A one-dimensional cluster A₃B₂ with contact forces

The real line holds three bosons A of mass 1 and two bosons B of mass 1. H = Σpᵢ²/2mᵢ + Σgᵢⱼδ(xᵢ − xⱼ) over ten pairs (ħ = 1), where g(AA) = −1, g(AB) = −1 and g(BB) = 2. Is A₃B₂ stable, and where is the bottom E of its spectrum?

Decimal bounds, including those on the margin of stability, are rounded outwards (lower ones down, upper ones up). Percentages come from the printed bounds.

A pair of reduced mass μ has the cusp exp(−κ|x|), with κ = −μg: κ(AA) = 1 × 1/2 = 1/2, κ(AB) = 1 × 1/2 = 1/2 and κ(BB) = −2 × 1/2 = −1. So A₂ is bound at −½ × 1/2 × 1 = −1/4 and AB is bound at −½ × 1/2 × 1 = −1/4.

Hall–Post: the internal kinetic energy is the sum of the pairs' relative ones with weights (mᵢ + mⱼ)/5, and each weight divides that pair's energy. Dropping the BB repulsion leaves E ≥ −3 × (1/4)/(2/5) − 6 × (1/4)/(2/5) = −45/8 = −5.6250.

Barta: E is at least the least Hψ/ψ of any positive ψ. The product ψ of the ten cusps cancels every δ, and decays in each gap at the rate a = Σκ of the pairs spanning it. With vᵢ = −∂ᵢ ln ψ/mᵢ, the six orderings up to reflection have
ordering | a | v | Hψ/ψ = −Σ½mv² | probability
AAABB | 2, 3, 3, 1/2 | −2, −1, 0, 5/2, 1/2 | −2 − 1/2 − 25/8 − 1/8 = −23/4 | 1/16
AABAB | 2, 3, 3/2, 1/2 | −2, −1, 3/2, 1, 1/2 | −2 − 1/2 − 9/8 − 1/2 − 1/8 = −17/4 | 1/8
AABBA | 2, 3, 3/2, 2 | −2, −1, 3/2, −1/2, 2 | −2 − 1/2 − 9/8 − 1/8 − 2 = −23/4 | 1/32
ABAAB | 2, 3/2, 3/2, 1/2 | −2, 1/2, 0, 1, 1/2 | −2 − 1/8 − 1/2 − 1/8 = −11/4 | 1/4
ABABA | 2, 3/2, 3/2, 2 | −2, 1/2, 0, −1/2, 2 | −2 − 1/8 − 1/8 − 2 = −17/4 | 1/32
BAAAB | 1/2, 3/2, 3/2, 1/2 | −1/2, −1, 0, 1, 1/2 | −1/8 − 1/2 − 1/2 − 1/8 = −5/4 | 1/2
The least value, in AAABB and AABBA, proves E ≥ −23/4 = −5.7500. The probabilities go as 1/Πa, halved for ABABA and BAAAB with no separate mirror image, and averaging gives E ≤ −161/64 ≤ −2.5156.

The v need not be a gradient. Squaring ∂ᵢ + mᵢvᵢ proves E ≥ −max Σ½mv² whenever the separation speeds of two neighbours, before and after their exchange, add up to at least −2g: 2 for AA, 2 for AB and −4 for BB. The optimum rounds to this, with v reversed and negated in mirror images.
ordering | v | Σ½mv²
AAABB | −1.63, −0.63, 0.37, 1.9, 0 | 3.40035
AABAB | −1.86, −0.86, 0.61, 1.08, 1.05 | 3.4201
AABBA | −1.54, −0.54, 1.35, −0.65, 1.38 | 3.4063
ABAAB | −1.93, −0.48, 0.05, 1.05, 1.32 | 3.40135
ABABA | −1.84, −0.11, 0, 0.11, 1.84 | 3.3977
BAAAB | −1.55, −1, 0, 1, 1.55 | 3.4025
In ABAAB, for instance, AB has 1.45 + 0.55 = 2 with BAAAB, BA has 0.53 + 1.47 = 2 with AABAB, AA has 2 × 1 = 2 and AB has 0.27 + 1.73 = 2 with ABABA. Hence E ≥ −3.4201.

For an upper bound, let the rate in a gap depend freely on the two groups that it separates: a = 1.9 for A–A₂B₂, 1.1 for B–A₃B, 2.8 for A₂–AB₂, 2 for AB–A₂B and 2.8 for B₂–A₃.
ordering | probability, rounded to sum to 1 | v | Σ½mv² | contacts Σga
AAABB | 0.1346 | −1.9, −0.9, 0, 1.7, 1.1 | 4.260 | −1.9 − 2.8 − 2.8 + 2.2 = −5.3
AABAB | 0.1884 | −1.9, −0.9, 0.8, 0.9, 1.1 | 3.540 | −1.9 − 2.8 − 2 − 1.1 = −7.8
AABBA | 0.1091 | −1.9, −0.9, 0.8, 0.1, 1.9 | 4.340 | −1.9 − 2.8 + 4 − 1.9 = −2.6
ABAAB | 0.2638 | −1.9, −0.1, 0, 0.9, 1.1 | 2.820 | −1.9 − 2 − 2 − 1.1 = −7
ABABA | 0.0763 | −1.9, −0.1, 0, 0.1, 1.9 | 3.620 | −1.9 − 2 − 2 − 1.9 = −7.8
BAAAB | 0.2278 | −1.1, −0.9, 0, 0.9, 1.1 | 2.020 | −1.1 − 2 − 2 − 1.1 = −6.2
The unrounded entries give E ≤ −3.1267, and sums of 3, 8 and 24 such functions, with identical particles told apart and then symmetrized, give −3.1888, −3.2140 and −3.2189 (4.5 s).

Against E ≤ −3.2189, relative gaps are 75% for Hall–Post, 79% for Barta and 5.8% for the unrounded v, whose bound is −3.4054 (20 ms). Dropping the BB repulsion lowers that to −4.169. Uncertified, the optimum's multipliers (and the trial state) give probability 0.221 (0.261) to ABAAB, 0.196 (0.209) to AABAB and 0.138 (0.188) to BAAAB, the trial state's three likeliest orderings, while ⟨δ⟩ is 0.89 (0.88) for AA, 0.73 (0.73) for AB and 0.11 (0.29) for BB.

The same bound on the fragments gives thresholds of −5/2 for B + A₃B, at least −1.4873 for A + A₂B₂, −5/4 for AB + A₂B, −1 for B₂ + A₃ and at least −0.6945 for A₂ + AB₂. So A₃B₂ is stable, by at least 0.7189 and at most 0.9054, against B + A₃B.